Ground-state bootstrap of a double well coupled to three harmonic modes

On the whole of ℝ⁴, with ħ = 1, H = ½(p_x² + p_y² + p_z² + p_w²) + V and
  V = 0.25(x² − 1)² + 0.5(y − x)² + (z − x)² + 2(w − x²/4)².
Bound the ground energy E₀ on both sides.

Bounds, including derived ones, are rounded outwards (lower ones down, upper ones up). Widths, growth factors and percentages come from the printed numbers, and keep two significant digits.

Expanded, V = 0.375x⁴ − x²w + x² − xy − 2xz + 0.5y² + z² + 2w² + 0.25. The ground state is invariant under (x, y, z) → (−x, −y, −z). The partial derivatives of V are
  V_x = 1.5x³ − 2xw + 2x − y − 2z
  V_y = −x + y
  V_z = −2x + 2z
  V_w = −x² + 4w
Stationarity, ⟨[H, O]⟩ = 0, gives
  O = xp_x: ⟨p_x²⟩ = 1.5⟨x⁴⟩ − 2⟨x²w⟩ + 2⟨x²⟩ − ⟨xy⟩ − 2⟨xz⟩
  O = yp_y: ⟨p_y²⟩ = −⟨xy⟩ + ⟨y²⟩
  O = zp_z: ⟨p_z²⟩ = −2⟨xz⟩ + 2⟨z²⟩
  O = wp_w: ⟨p_w²⟩ = −⟨x²w⟩ + 4⟨w²⟩
  O = p_w: −⟨x²⟩ + 4⟨w⟩ = 0
  O = xp_y − yp_x: −1.5⟨x³y⟩ + 2⟨xyw⟩ − ⟨x²⟩ − ⟨xy⟩ + ⟨y²⟩ + 2⟨yz⟩ = 0
So E₀ = ⟨ε⟩, with ε = 1.125x⁴ − 2.5x²w + 2x² − 2xy − 4xz + y² + 2z² + 4w² + 0.25.

Every state has ⟨O†O⟩ ≥ 0, and the ground state also has ⟨O†[H, O]⟩ ≥ 0, as O cannot lower its energy. For O = ∂_x + W, with a polynomial W, these are ⟨P⟩ ≥ 0 and ⟨N⟩ ≥ 0, where
  P = xV_x + W² − W_x, N = ½V_xx − 2WV_x + 0.5|∇W|², and likewise in the other variables.

From below:
  O = ∂_x + 1.5x − 0.5y − 0.8z: P₁ = 1.5x⁴ − 2x²w + 4.25x² − 2.5xy − 4.4xz + 0.25y² + 0.8yz + 0.64z² − 1.5
  O = ∂_y − 0.5x + 0.8y − 0.2z: P₂ = 0.25x² − 1.8xy + 0.2xz + 1.64y² − 0.32yz + 0.04z² − 0.8
  O = ∂_z − 0.8x − 0.2y + 1.1z: P₃ = 0.64x² + 0.32xy − 3.76xz + 0.04y² − 0.44yz + 3.21z² − 1.1
  O = ∂_w + 2w − 0.5x²: P₄ = 0.25x⁴ − 3x²w + 8w² − 2
  ε − 0.5P₁ − 0.5P₂ − 0.5P₃ − 0.5P₄ = 0.25x⁴ − 0.57x² − 0.01xy − 0.02xz + 0.035y² − 0.02yz + 0.055z² + 2.95
This equals 2.61 + Σ vᵀGv, where the positive pivots of G's Gaussian elimination show that it is a sum of squares:
  v = (x², 1), G = [0.25, −0.287; −0.287, 0.34], pivots ≈ 0.25, 0.011
  v = (z, y, x), G = [0.055, −0.01, −0.01; −0.01, 0.035, −0.005; −0.01, −0.005, 0.004], pivots ≈ 0.055, 0.033, 7.8×10⁻⁴
Hence E₀ ≥ 2.61.

Give weight 1 to x and weight 2 to y, z, w and each momentum. Both conditions, for all O up to a total weight, and stationarity, for products of two such O, form a semidefinite program in the moments. Its least and greatest ⟨H⟩ bound E₀, and its duals are checked exactly. The width between the bounds is relative to the zero-point energy, E₀ − min V ≈ 2.96.

constraints | free moments | lower | upper | width | seconds
⟨V⟩ with position moments only | 10 | 0 | none | — | 0.02
weight 2, without ⟨O†[H, O]⟩ ≥ 0 | 8 | 2.69 | none | — | 0.03
weight 2 (10 operators) | 8 | 2.69 | 3.16 | 0.16 | 0.05
weight 3 (18 operators) | 24 | 2.9497 | 3.026 | 0.026 | 0.1
weight 4 (54 operators) | 66 | 2.959631 | 2.959684 | 1.8×10⁻⁵ | 1
weight 5 (90 operators) | 176 | 2.95964308 | 2.95964390 | 2.8×10⁻⁷ | 14

Trial states give E₀ ≤ 3.26 (Hartree product) and E₀ ≤ 2.9596443 (15 oscillator states a variable). The bootstrap's upper bound passes the first at weight 2.

With constraints left out at weight 4, each bound's distance from the opposite end of the best interval, [2.95964308, 2.95964390], grows by the factor in brackets:

restriction | lower | upper
no product of two momenta | 2.95909 (×43) | 2.9620 (×58)
no O above weight 2 mixes variables | 2.943 (×1300) | 3.031 (×1700)
⟨O†O⟩ only without momenta | 2.80 (×12000) | 2.974 (×350)
⟨O†[H, O]⟩ ≥ 0 only to weight 3, stationarity kept | 2.9507 (×690) | 3.016 (×1400)
no O of weight 4 acts on y | 2.95943 (×17) | 2.96057 (×23)

The same constraints bound other means. The further columns are uncertified.

mean of | certified at weight 4 | a loose optimum at weight 2, without ⟨O†[H, O]⟩ ≥ 0 | Hartree product state
w | [0.13691, 0.13701] | 0.27 | 0.071
x² | [0.54766, 0.54801] | 1.09 | 0.29
y² | [0.77874, 0.77909] | 1.27 | 0.50
z² | [0.67360, 0.67395] | 1.18 | 0.35
w² | [0.27983, 0.27986] | 0.32 | 0.26
xy | [0.33394, 0.33429] | 0.85 | 0.00016
z²w² | [0.20521, 0.20534] | not fixed | 0.090
y²w² | [0.23179, 0.23192] | not fixed | 0.13
x⁴ | [0.75573, 0.75619] | 1.19 | 0.23

The covariance of x and y is in [0.33394, 0.33429], so they are correlated. A Gaussian with variances 0.28, 0.5, 0.35 and 0.25, centred at (0, 0, 0, 0.07), gives E₀ ≤ 3.262, above the best upper bound by 10% of the zero-point energy. The harmonic approximation min V + ½Σω, with min V ≈ 0 and ω ≈ 0.67, 1.16, 1.83, 2.80, gives 3.23, which is provably too high.